Bazley's projection for a perturbed oscillator in four dimensions

(a) A particle in four dimensions has H = −∇² + V with V = V₀ + P, V₀ = r² and P = 1/(r² + 2) (ħ²/2m = 1). E₀ is its lowest energy with angular momentum ℓ = 2. Bound E₀ from below using only matrix elements of 1/P.
(b) As in (a), with P = 4/(r² + 2).

Bounds are rounded outwards (lower ones down, upper ones up). Gaps and percentages come from the rounded numbers as printed.

(a) Writing ψ = r²Yf(r), with Y a spherical harmonic, makes f a radial function in 8 dimensions, with ∇²f = f″ + 7f′/r and weight r⁷.

With V₀ alone the levels are eₙ = 4n + 8, so E₀ ≥ 8. As P > 0, Cauchy–Schwarz gives P ≥ Σ|φᵢ⟩(M⁻¹)ᵢⱼ⟨φⱼ| over the first few eigenfunctions, with Mᵢⱼ = (φᵢ, φⱼ/P). This leaves all other levels unmoved. Here 1/P = r² + 2. In units of ‖φ₀‖², integrals are averages over e^(−r²), with ⟨rⁿ⁺²⟩/⟨rⁿ⟩ = (n + 8)/2.

Start with φ₀ = e^(−r²/2):
  M₀₀ = ⟨2 + r²⟩ = 2 + 4 = 6
The lowest level moves to 8 + 1/6 = 49/6, which is under e₁ = 12 and so bounds E₀.

Add φ₁ = (1 − r²/4)e^(−r²/2), of energy 12 and squared norm 1/4:
  M₀₁ = ⟨2 + r²/2 − r⁴/4⟩ = 2 + 2 − 5 = −1
  M₁₁ = ⟨2 − 3r⁴/8 + r⁶/16⟩ = 2 − 15/2 + 15/2 = 2
On this span the operator is diag(e) + M⁻¹diag(‖φ‖²) = [[90/11, 1/44], [1/11, 267/22]]. Its characteristic equation 44E² − 894E + 4369 = 0 has no root below 8.1812, which is under e₂ = 16 and so bounds E₀.

Add φ₂ = (1 − r²/2 + r⁴/20)e^(−r²/2), of energy 16 and squared norm 1/10:
  M₀₂ = ⟨2 − 2r⁴/5 + r⁶/20⟩ = 2 − 8 + 6 = 0
  M₁₂ = ⟨2 − r²/2 − 2r⁴/5 + 3r⁶/20 − r⁸/80⟩ = 2 − 2 − 8 + 18 − 21/2 = −1/2
  M₂₂ = ⟨2 − r² − 3r⁴/10 + r⁶/4 − 9r⁸/200 + r¹⁰/400⟩ = 2 − 4 − 6 + 30 − 189/5 + 84/5 = 1
On this span the operator is diag(e) + M⁻¹diag(‖φ‖²) = [[311/38, 1/38, 1/190], [2/19, 231/19, 3/95], [1/19, 3/38, 1531/95]]. Its characteristic equation 380E³ − 13854E² + 162384E − 609329 = 0 has no root below 8.18348, which is under e₃ = 20 and so bounds E₀.

Upper bound. Take f = (2 + r²)φ with φ = e^(−2r²/3), where the prefactor cancels the denominator of P. Averaging over the normalized φ², ⟨rⁿ⁺²⟩/⟨rⁿ⟩ = 3(n + 8)/8, so ⟨r²⟩ = 3, ⟨r⁴⟩ = 45/4 and ⟨r⁶⟩ = 405/8. Then
  norm = ⟨r⁴ + 4r² + 4⟩ = 45/4 + 12 + 4 = 109/4
  kinetic = ⟨16r⁶/9 + 16r⁴/9 + 4r²/9⟩ = 90 + 20 + 4/3 = 334/3
  potential = ⟨r⁶ + 4r⁴ + 5r² + 2⟩ = 405/8 + 45 + 15 + 2 = 901/8
and E₀ ≤ (334/3 + 901/8)/(109/4) = 5375/654 < 8.21866.

So 8.18348 ≤ E₀ ≤ 8.21866, a gap of 19% of the shift that P causes (0.184). Numerically (uncertified) E₀ ≈ 8.184082. On the same scale the lower bounds 8.00000, 8.16666, 8.18120 and 8.18348 miss it by 100%, 9.5%, 1.6% and 0.33%, and the upper by 19%.

(b) With V₀ alone the levels are eₙ = 4n + 8, so E₀ ≥ 8. Here 1/P = r²/4 + 1/2.

Start with φ₀ = e^(−r²/2):
  M₀₀ = ⟨1/2 + r²/4⟩ = 1/2 + 1 = 3/2
The lowest level moves to 8 + 2/3 = 26/3, which is under e₁ = 12 and so bounds E₀.

Add φ₁ = (1 − r²/4)e^(−r²/2), of energy 12 and squared norm 1/4:
  M₀₁ = ⟨1/2 + r²/8 − r⁴/16⟩ = 1/2 + 1/2 − 5/4 = −1/4
  M₁₁ = ⟨1/2 − 3r⁴/32 + r⁶/64⟩ = 1/2 − 15/8 + 15/8 = 1/2
On this span the operator is diag(e) + M⁻¹diag(‖φ‖²) = [[96/11, 1/11], [4/11, 138/11]]. Its characteristic equation 11E² − 234E + 1204 = 0 has no root below 8.7186, which is under e₂ = 16 and so bounds E₀.

Add φ₂ = (1 − r²/2 + r⁴/20)e^(−r²/2), of energy 16 and squared norm 1/10:
  M₀₂ = ⟨1/2 − r⁴/10 + r⁶/80⟩ = 1/2 − 2 + 3/2 = 0
  M₁₂ = ⟨1/2 − r²/8 − r⁴/10 + 3r⁶/80 − r⁸/320⟩ = 1/2 − 1/2 − 2 + 9/2 − 21/8 = −1/8
  M₂₂ = ⟨1/2 − r²/4 − 3r⁴/40 + r⁶/16 − 9r⁸/800 + r¹⁰/1600⟩ = 1/2 − 1 − 3/2 + 15/2 − 189/20 + 21/5 = 1/4
On this span the operator is diag(e) + M⁻¹diag(‖φ‖²) = [[166/19, 2/19, 2/95], [8/19, 240/19, 12/95], [4/19, 6/19, 1564/95]]. Its characteristic equation 95E³ − 3594E² + 43896E − 172496 = 0 has no root below 8.725, which is under e₃ = 20 and so bounds E₀.

Upper bound. Take f = (2 + r²)φ with φ = e^(−5r²/8), where the prefactor cancels the denominator of P. Averaging over the normalized φ², ⟨rⁿ⁺²⟩/⟨rⁿ⟩ = 2(n + 8)/5, so ⟨r²⟩ = 16/5, ⟨r⁴⟩ = 64/5 and ⟨r⁶⟩ = 1536/25. Then
  norm = ⟨r⁴ + 4r² + 4⟩ = 64/5 + 64/5 + 4 = 148/5
  kinetic = ⟨25r⁶/16 + 5r⁴/4 + r²/4⟩ = 96 + 16 + 4/5 = 564/5
  potential = ⟨r⁶ + 4r⁴ + 8r² + 8⟩ = 1536/25 + 256/5 + 128/5 + 8 = 3656/25
and E₀ ≤ (564/5 + 3656/25)/(148/5) = 1619/185 < 8.7514.

So 8.7250 ≤ E₀ ≤ 8.7514, a gap of 3.6% of the shift that P causes (0.727). Numerically (uncertified) E₀ ≈ 8.72666. On the same scale the lower bounds 8.0000, 8.6666, 8.7186 and 8.7250 miss it by 100%, 8.3%, 1.1% and 0.23%, and the upper by 3.4%.